The equation of state of the Kondo lattice model on the sawtooth chain

Spin-½ electrons move on an infinite one-dimensional lattice with sites A and B in each cell. Each site i also has a localized spin ½, labelled i′. Each cell's bonds, with the far end's cell offset in brackets, are of two types:
  α (base): A–A(1), with t = 1
  β (teeth): A–B, B–A(1), with t = 0.7
Coordination numbers are 4 for A, and 2 for B.

  H = −Σ_bonds t T_ij + Σ_sites J_K S_i·S_i′,

with T_ij = Σ_σ (c†_iσ c_jσ + h.c.), n_i = n_i↑ + n_i↓ and S_i the spin at i. Here J_K = 1. Let e(n) be the ground-state energy per site at n electrons per site. What do bounds on it prove about the chemical potential, the charge gap at n = 1 and phase separation?

Bounds are rounded outwards (lower ones down, upper ones up), and the lines' intercepts down. Percentages come from the printed numbers.

Lower bounds come from Anderson's argument. In a symmetry-averaged state equivalent terms have equal means, so one cell of H − μ Σ n_i has the same mean as any cluster operator h with the same total coefficient for each type of term. That mean is at least the lowest level of h over all particle numbers. The coefficients are optimized on the sites A0 B0 A1, and then on A0 B0 A1 B1 A2, there with T_ij and S_i·S_j allowed on further pairs, in 2 s a point. Sites are named by position, so B1 is site B of cell 1. Upper bounds are from matrix-product states of bond dimension up to 56. The gap between the two is given relative to the energy that the upper bound gains over uncorrelated sites, filled at random so as to minimize just the on-site terms.

At n = 1, with sites numbered from 1 as listed, the coefficients on three sites, at μ = 0.07, round to
  h = −T_13 − 1.4(T_12 + T_23)/2 + (S_1·S_1′ + S_3·S_3′)/2 + S_2·S_2′ − 0.07(n_1 + n_3)/2 − 0.07 n_2.
With 0, 1, 2, … electrons the lowest levels are about 0.00, −1.98, −3.406, −3.407, −2.67, −1.56, −0.28. The proved minimum gives e ≥ [−3.4074 + 0.07 × 2]/2 ≥ −1.634.

The table's other lower bounds, including all those on 5 sites, come from separate certificates that are not shown. Unless stated otherwise, what follows uses the better lower bound in each row. Each certificate holds at every density, as a line of slope μ below e(n).
n | lower bound, 3 sites | lower bound, 5 sites | upper bound | uncorrelated sites | gap | the better bound's line
1/4 | −0.800 | −0.741 | −0.673 | −0.188 | 14% | −0.129 − 2.449n
1/2 | −1.413 | −1.169 | −1.085 | −0.375 | 12% | −0.703 − 0.933n
3/4 | −1.651 | −1.358 | −1.288 | −0.563 | 9.7% | −0.969 − 0.519n
1 | −1.634 | −1.404 | −1.324 | −0.750 | 14% | −1.546 + 0.142n
7/6 | −1.484 | −1.326 | −1.238 | −0.625 | 14% | −2.134 + 0.692n
5/4 | −1.379 | −1.251 | −1.170 | −0.563 | 13% | −2.62 + 1.095n
3/2 | −1.055 | −0.956 | −0.906 | −0.375 | 9.4% | −2.923 + 1.311n
5/3 | −0.779 | −0.714 | −0.665 | −0.250 | 12% | −3.411 + 1.618n
7/4 | −0.639 | −0.571 | −0.532 | −0.188 | 11% | −3.706 + 1.791n
Exactly, e(0) = 0 and e(2) = 0.

Since e is convex, its slopes on either side of n lie between those of any chords to a lower and a higher density. The best chords give:
  n = 1/4: μ ≥ (−0.741 − 0)/0.25 ≥ −2.97 and μ ≤ (−1.085 + 0.741)/0.25 ≤ −1.37
  n = 1/2: μ ≥ (−1.169 + 0.673)/0.25 ≥ −1.99 and μ ≤ (−1.288 + 1.169)/0.25 ≤ −0.47
  n = 3/4: μ ≥ (−1.358 + 1.085)/0.25 ≥ −1.10 and μ ≤ (−1.324 + 1.358)/0.25 ≤ 0.14
  n = 1: μ ≥ (−1.404 + 1.288)/0.25 ≥ −0.47 and μ ≤ (−1.170 + 1.404)/0.25 ≤ 0.94
  n = 7/6: μ ≥ (−1.326 + 1.324)/(1/6) ≥ −0.02 and μ ≤ (−0.906 + 1.326)/(1/3) ≤ 1.26
  n = 5/4: μ ≥ (−1.251 + 1.324)/0.25 ≥ 0.29 and μ ≤ (−0.906 + 1.251)/0.25 ≤ 1.38
  n = 3/2: μ ≥ (−0.956 + 1.170)/0.25 ≥ 0.85 and μ ≤ (−0.532 + 0.956)/0.25 ≤ 1.70
  n = 5/3: μ ≥ (−0.714 + 0.906)/(1/6) ≥ 1.15 and μ ≤ (0 + 0.714)/(1/3) ≤ 2.15
  n = 7/4: μ ≥ (−0.571 + 0.906)/0.25 ≥ 1.34 and μ ≤ (0 + 0.571)/0.25 ≤ 2.29
The charge gap at n = 1, the jump of the slope, is at most 0.94 + 0.47 = 1.41. Chords cannot show that it is positive.

If two densities coexist, e is linear between them. That rules out these pairs, and any that enclose them:
  0 and 1/2: mixed with weights 1/2 and 1/2, they have energy at least −0.585, but e(1/4) ≤ −0.673;
  1/4 and 3/4: mixed with weights 1/2 and 1/2, they have energy at least −1.050, but e(1/2) ≤ −1.085;
  1/2 and 1: mixed with weights 1/2 and 1/2, they have energy at least −1.287, but e(3/4) ≤ −1.288;
  3/4 and 5/4: mixed with weights 1/2 and 1/2, they have energy at least −1.305, but e(1) ≤ −1.324;
  1 and 5/3: mixed with weights 5/8 and 3/8, they have energy at least −1.146, but e(5/4) ≤ −1.170;
  7/6 and 7/4: mixed with weights 3/7 and 4/7, they have energy at least −0.895, but e(3/2) ≤ −0.906;
  3/2 and 2: mixed with weights 1/2 and 1/2, they have energy at least −0.478, but e(7/4) ≤ −0.532.

At a given μ the density minimizes e − μn. A line a + sn and a trial value Φ of e − μn then require a + (s − μ)n ≤ Φ.
  At μ = −1.5 the state with n = 1/2 reaches −0.335, so n ≥ (−0.335 + 0.129)/(−2.449 + 1.5) ≥ 0.21 and n ≤ (−0.335 + 0.969)/(−0.519 + 1.5) ≤ 0.65.
  At μ = −1 the state with n = 1/2 reaches −0.585, so n ≥ (−0.585 + 0.129)/(−2.449 + 1) ≥ 0.31 and n ≤ (−0.585 + 0.969)/(−0.519 + 1) ≤ 0.80.
  At μ = 0 the state with n = 1 reaches −1.324, so n ≥ (−1.324 + 0.969)/(−0.519) ≥ 0.68 and n ≤ (−1.324 + 2.134)/0.692 ≤ 1.18.
  At μ = 1 the state with n = 5/4 reaches −2.420, so n ≥ (−2.420 + 1.546)/(0.142 − 1) ≥ 1.01 and n ≤ (−2.420 + 3.411)/(1.618 − 1) ≤ 1.61.